Temple's bound for He₄H₃¹⁰⁺ as a piece of the simple cubic lattice

Nuclei 1–7, of charges 2, 2, 1, 2, 1, 1, 2, are fixed at (0,0,0), (0,0,1), (1,0,0), (1,0,1), (1,1,1), (2,1,0) and (2,1,1), in units of 2. An electron in ℝ³, at distances r₁, …, r₇ from them, has H = −½Δ − 2/r₁ − 2/r₂ − 1/r₃ − 2/r₄ − 1/r₅ − 1/r₆ − 2/r₇ in atomic units. We enclose its ground energy E from a trial function's mean ⟨H⟩ and variance σ².

Bounds are rounded outwards (lower ones down, upper ones up), and gaps come from the printed numbers. Each basis's ⟨H⟩ and Eckart's numerator are rounded up, and ρ and Eckart's denominator down.

The point group is C₁, and no two sites are equivalent. The distances, which the sums use unrounded, are
site | to 1 | to 2 | to 3 | to 4 | to 5 | to 6 | to 7 | others' charge/distance, summed | ⟨H⟩ in its 1s orbital
1 | 0 | 2 | 2 | 2.83 | 3.46 | 4.47 | 4.90 | 3.13 | −5.13
2 | 2 | 0 | 2.83 | 2 | 2.83 | 4.90 | 4.47 | 3.36 | −5.36
3 | 2 | 2.83 | 0 | 2 | 2.83 | 2.83 | 3.46 | 3.99 | −4.36
4 | 2.83 | 2 | 2 | 0 | 2 | 3.46 | 2.83 | 3.70 | −5.70
5 | 3.46 | 2.83 | 2.83 | 2 | 0 | 2.83 | 2 | 3.99 | −4.36
6 | 4.47 | 4.90 | 2.83 | 3.46 | 2.83 | 0 | 2 | 3.14 | −3.57
7 | 4.90 | 4.47 | 3.46 | 2.83 | 2 | 2 | 0 | 2.85 | −4.85

If ρ is at most the next level, then ⟨(H−E)(H−ρ)⟩ ≥ 0, so E ≥ ⟨H⟩ − σ²/(ρ − ⟨H⟩) once ⟨H⟩ < ρ. Birman–Schwinger with N Sturmian shells on each of the 7 sites and a bounded tail certifies these floors under the first three levels:
N | lowest | second | third | time
2 | −12.6 | −12.6 | −12.5 | 40 ms
4 | −7.38 | −7.30 | −7.27 | 90 ms
6 | −6.24 | −5.99 | −5.82 | 0.6 s
8 | −5.989 | −5.619 | −5.360 | 4.1 s
So take ρ = −5.62.

Now give each site Gaussians with exponents 0.05×2.5ʲ, j = 0–31 for s, 1–10 for p, 1–6 for d and 2–4 for f; the interval integrals take 31 s. Temple uses the Ritz vector, and Lehmann's bound is Temple's maximized over the basis, which grows in j or in angular momentum, whichever gives the smaller σ². The split is the percentage of σ² within 0.08 of a site, from 0.08 to 0.8, and beyond 0.8 (uncertified).
basis | size | ⟨H⟩ | σ² ≤ | split | Temple | Lehmann | its gap/(−E)
s, j≤3 | 28 | −5.498 | 3.15 | 34/52/14 | none | none | –
sp, j≤3 | 91 | −5.606 | 2.71 | 38/53/9 | none | none | –
spd, j≤3 | 196 | −5.628 | 2.82 | 39/52/9 | −358.13 | −338.98 | 5688%
spd, j≤6 | 385 | −5.850 | 2.96 | 87/13/<1 | −18.72 | −16.27 | 178%
spd, j≤10 | 497 | −5.860 | 0.654 | 99/1/<1 | −8.59 | −8.26 | 41%
spd, j≤15 | 532 | −5.860 | 0.0708 | 98/<1/2 | −6.16 | −6.15 | 4.9%
spd, j≤20 | 567 | −5.8608 | 0.00873 | 81/4/15 | −5.898 | −5.896 | 0.60%
spd, j≤25 | 602 | −5.86088 | 0.00240 | 30/16/54 | −5.8709 | −5.8702 | 0.16%
spdf, j≤25 | 749 | −5.86103 | 0.000945 | 77/7/16 | −5.8650 | −5.8648 | 0.064%
spdf, j≤31 | 791 | −5.861039 | 0.000277 | 19/25/56 | −5.86219 | −5.86203 | 0.017%
In the last row Temple's bound is 0.000277/0.241 ≈ 0.0011 under ⟨H⟩, and beats the Sturmian floor −5.989.

Raising the top exponent from 477 to 46566 divides σ² by 9.2 and lifts Temple's bound by 2.4, while the unrounded ⟨H⟩ moves by 5×10⁻⁵. A missing cusp costs variance in proportion to (charge × ψ)² at the site. The best ψ has |ψ| = 0.26 at {1}, |ψ| = 0.62 at {2}, |ψ| = 0.092 at {3}, |ψ| = 1.3 at {4}, |ψ| = 0.079 at {5}, |ψ| = 0.0044 at {6} and |ψ| = 0.051 at {7}, which, counting every site, predicts shares of 3%, 18%, <1%, 79%, <1%, <1% and <1%; within 0.08 of the sites, the row spd, j≤10 has 3%, 18%, <1%, 78%, <1%, <1% and <1%.

Leaving out some of the 791 functions moves the two unrounded bounds as follows:
left out | ⟨H⟩ rises by | Lehmann falls by
j>10 | 5.2×10⁻⁵ | 2.4
exponents up to 0.125 | 9.6×10⁻⁷ | 3.9×10⁻⁵
p | 0.0059 | 0.19
d | 0.0021 | 0.044
f | 0.00016 | 0.0054
those on {1} | 0.0075 | 0.030
those on {2} | 0.039 | 0.16
those on {3} | 0.00078 | 0.030
those on {4} | 0.17 | 8.4
those on {5} | 0.00057 | 0.022
those on {6} | 2.6×10⁻⁶ | 0.00010
those on {7} | 0.00030 | 0.0027

The second level's floor from N = 6, −5.99, is under E itself and can't serve as ρ. Lehmann's method with two levels under ρ = −5.36 gives E ≥ −5.86152. Its floor for the second level, with the second Ritz value, puts that level in [−5.4020, −5.3955], which is [0.4590, 0.4661] above E. By Eckart's inequality, at most (⟨H⟩ − E)/(ρ − E) ≤ 0.00049/0.241 ≤ 0.0021 of the last Ritz vector's squared norm lies outside the true state. Altogether −5.86152 ≤ E ≤ −5.861039.